Barta's bound for the XY model on a polyhedron of 10 triangles, 5 quadrilaterals and 2 pentagons

For 15 spins 1/2, H = Σ (−SᵢˣSⱼˣ − SᵢʸSⱼʸ) over 30 bonds: the path 1–2–…–15, 1–5, 1–15, 2–13, 3–11, 4–9, 6–8, 6–9, 6–15, 7–14, 7–15, 8–10, 9–11, 10–12, 11–13, 12–14, 13–15. Bound the lowest energy E with total Sᶻ = 1/2, and the step from E to the lowest energy with Sᶻ = 3/2.

Bounds are rounded outwards (lower ones down, upper ones up) unless marked “about”, and the stars' minima are rounded down. Errors and the step's range come from the printed bounds.

Every exchange element is −1/2, though the graph has odd loops, so E ≥ min Hψ/ψ for any ψ > 0 on the 6435 configurations with 7 spins down. If a counts antiparallel bonds, ψ = 1 has Hψ/ψ = −0.5a. As a is at most 23 and averages 30×2×7×8/(15×14) = 16, −11.5 ≤ E ≤ −8.000.

Take ψ = tᵃ with t = 1.1. Exchanging an antiparallel bond's spins adds −½t^(the change in a) to the diagonal energy. The worst configuration at each a:
a | configurations | down spins of the worst | Hψ/ψ
23 | 25 | {1,4,6,7,10,11,13} | −½(2 + 2t⁻¹ + 7t⁻² + 4t⁻³ + 8t⁻⁴) ≥ −9.037
22 | 30 | {1,3,7,8,9,12,13} | −½(t + 2 + 2t⁻¹ + 8t⁻² + 3t⁻³ + 6t⁻⁴) ≥ −8.941
21 | 100 | {1,3,6,8,9,12,13} | −½(t² + t + 5 + 2t⁻¹ + 6t⁻² + t⁻³ + 5t⁻⁴) ≥ −9.127
20 | 255 | {1,4,7,8,11,12,13} | −½(2t + 6 + 4t⁻¹ + 8t⁻²) ≥ −9.224
19 | 535 | {1,3,6,7,9,11,12} | −½(t⁴ + 2t + 7 + 4t⁻¹ + 5t⁻²) ≥ −9.217
18 | 795 | {2,5,6,7,9,11,13} | −½(t² + 6t + 8 + 2t⁻¹ + t⁻²) ≥ −9.228
17 | 1050 | {1,3,6,9,11,13,15} | −½(4t³ + 6t + 4 + 3t⁻²) ≥ −9.202
16 | 1080 | {2,5,6,8,9,11,13} | −½(t⁴ + 2t³ + 3t² + 3t + 6 + t⁻¹) ≥ −8.983
15 | 905 | {1,2,6,9,11,13,15} | −½(4t³ + 3t² + 6t + 2) ≥ −8.777
14 | 720 | {1,2,3,7,8,10,11} | −½(2t⁴ + t³ + 5t² + 5t + 1) ≥ −8.405
13 | 450 | {2,3,6,7,8,9,11} | −½(3t⁴ + 2t³ + 6t² + t + t⁻¹) ≥ −8.162
12 | 215 | {1,2,6…10} | −½(5t⁴ + t³ + 3t² + t + 2) ≥ −7.691
11 | 135 | {2,3,4,6,7,8,9} | −½(6t⁴ + 2t³ + 3t²) ≥ −7.539
10 | 95 | {3,6…11} | −½(t⁶ + 5t⁴ + 2t³ + t² + 1) ≥ −6.983
9 | 40 | {3…9} | −½(t⁶ + 4t⁴ + 2t³ + 2t²) ≥ −6.355
8 | 5 | {4…10} | −½(2t⁶ + 4t⁴ + 2t³) ≥ −6.031
So E ≥ −9.228. Raising t worsens the row a = 18, and lowering it a = 20. Numerically, those values of a hold 19% and 9.8% of the true state's weight.

For comparison, a star of d bonds with Sᶻ = m has its lowest level at −Δ/4 − ½√((d+1)²/4 + (Δ² − 1)m²) if |m| ≤ (d − 1)/2, where Δ = 0 is the zz coupling. Its polarized states, at Δd/4, lie higher. H is half the sum of the stars of 3, 4 and 5 bonds around every site, with the minima −4/4, −½√(2.5² − 1×0.5²) and −6/4, so E ≥ ½(−5×1 − 5×1.225 − 5×1.5) = −9.3125.

The eigenvector certifies −8.46718 ≤ E ≤ −8.46717. Barta's and Rayleigh's bounds, each optimized, with parameters counted after symmetry and errors relative to that upper end:
  tᵃ (1 parameter): −9.227 (9.0%) and −8.408 (0.70%)
  a factor per bond and site (7 parameters): −9.056 (7.0%) and −8.426 (0.49%)
  + pairs at distance 2 (13 parameters, 0.1 s): −8.694 (2.7%) and −8.4641 (0.036%)
  + all pairs (14 parameters, 0.2 s): −8.607 (1.7%) and −8.4654 (0.021%)
Rayleigh's best t is about 1.147, and at its unrounded value Barta's bound is about −9.6.

With 6 spins down, such functions give [−8.319, −8.1547]. So by them alone the step lies between −8.319 + 8.4654 = 0.1464 and −8.1547 + 8.607 = 0.4523. That sector's eigenvector certifies [−8.15643, −8.15642], and the two eigenvectors narrow the difference to [0.31074, 0.31076].